A particle in a polyiamond of 20 triangles

·· ·· ·· ▲A ▼B ▲C ·· ·· ··
·· ·· ▲D ▼E ▲F ▼G ▲H ▼I ▲J
·· ▲K ▼L ▲M ▼N ▲O ▼P ·· ··
▲Q ▼R ▲S ▼T ·· ·· ·· ·· ··

These equilateral triangles of side 1 are joined along their common edges. Bound the lowest eigenvalue λ₁ of the continuum −∇² with hard walls. Where is the particle?

Bounds are rounded outwards (lower ones down, upper ones up), and the tabulated levels μ are rounded down. Gaps come from the printed bounds.

The area is 5√3, so Faber–Krahn gives λ₁ ≥ 2.097. Along the three lattice directions, chord lengths ℓ are at most (4, 4, 3) in E, F and G; (4, 3, 3) in N; (4, 4, 2) in D. Each chord costs at least π²/ℓ², |∇ψ|² is 2/3 of the three squared derivatives' sum, and no triangle, listed or not, has a smaller Σ1/ℓ² than the first, so λ₁ ≥ (2π²/3)(1/16 + 1/16 + 1/9) ≥ 1.553.

Crouzeix–Raviart functions are linear on each triangle and match only at edge midpoints. Their lowest level μ obeys μu = 16u − 4s, where s sums u over the other edges of an edge's two triangles. By Collatz–Wielandt, the largest s/u for any positive u on the 23 inner edges bounds μ from below:

edge | u | s | s/u ≤
AB | 22 | 50 + 23 = 73 | 3.319
AE | 50 | 22 + 56 + 88 = 166 | 3.320
BC | 23 | 22 + 54 = 76 | 3.305
CG | 54 | 23 + 91 + 66 = 180 | 3.334
DE | 56 | 50 + 49 + 88 = 187 | 3.340
DL | 49 | 56 + 41 + 67 = 164 | 3.347
EF | 88 | 50 + 56 + 91 + 97 = 294 | 3.341
FG | 91 | 54 + 88 + 97 + 66 = 305 | 3.352
FN | 97 | 88 + 91 + 83 + 63 = 325 | 3.351
GH | 66 | 54 + 91 + 35 + 40 = 220 | 3.334
HI | 35 | 66 + 40 + 11 = 117 | 3.343
HP | 40 | 66 + 35 + 31 = 132 | 3.300
IJ | 11 | 35 | 3.182
KL | 41 | 49 + 21 + 67 = 137 | 3.342
KR | 21 | 41 + 12 + 16 = 69 | 3.286
LM | 67 | 49 + 41 + 83 + 51 = 224 | 3.344
MN | 83 | 97 + 67 + 51 + 63 = 278 | 3.350
MT | 51 | 67 + 83 + 20 = 170 | 3.334
NO | 63 | 97 + 83 + 31 = 211 | 3.350
OP | 31 | 40 + 63 = 103 | 3.323
QR | 12 | 21 + 16 = 37 | 3.084
RS | 16 | 21 + 12 + 20 = 53 | 3.313
ST | 20 | 51 + 16 = 67 | 3.350

So μ ≥ 16 − 4×305/91 = 236/91, from FG. Liu's bound 1/λ₁ ≤ 1/μ + (0.1893h)² allows for what such functions miss on triangles of side h. With h = 1 it gives λ₁ ≥ 2.372. From above, take a continuous piecewise linear ψ with these values on the lattice with h = 1/2, where dots lie on the wall:

                 ·   ·   ·
               ·   6   6   ·
             ·  10  14  10   ·   ·   ·
           ·  11  18  18  11   4   1   ·
         ·  10  17  19  15   7   ·   ·   ·
       ·   7  13  14  11   7   ·
     ·   4   8   8   ·   ·   ·
   ·   2   4   4   ·
 ·   ·   ·   ·   ·

With Σψ² = 3163 and Σψψ′ = 7767 over neighbouring pairs, λ₁ ≤ 32(9489 − 7767)/(9489 + 7767) ≤ 3.194. On finer meshes, the same two methods give:

h | edges | μ | lower | upper | gap/upper | time
1/2 | 106 | 2.8577 | 2.786 | 3.188 | 13% | 8 ms
1/4 | 452 | 2.9347 | 2.915 | 3.034 | 3.9% | 20 ms
1/8 | 1864 | 2.960 | 2.955 | 2.991 | 1.2% | 40 ms
1/16 | 7568 | 2.96825 | 2.967 | 2.978 | 0.37% | 0.4 s (also bounding λ₂ to λ₅)

Given λ₂ ≥ 5.41 from the last mesh, Lehmann–Goerisch with 1585 quartic functions narrows this to 2.972315 ≤ λ₁ ≤ 2.972347.

From the largest down, the probabilities in the best trial state, and in brackets those of the Crouzeix–Raviart eigenvector at h = 1 (both uncertified), are F 20.9% (19.3%), N 14.3% (15.5%), E 11.3% (10.1%), G 10.9% (11.6%), M 9.4% (10.6%), L 7.2% (6.5%), D 4.4% (4.2%), H 4.3% (5.2%), O 3.4% (3.7%), C 2.6% (2.5%), A 2.6% (2.2%), P 2.4% (1.9%) and the other eight together 6.3% (6.7%).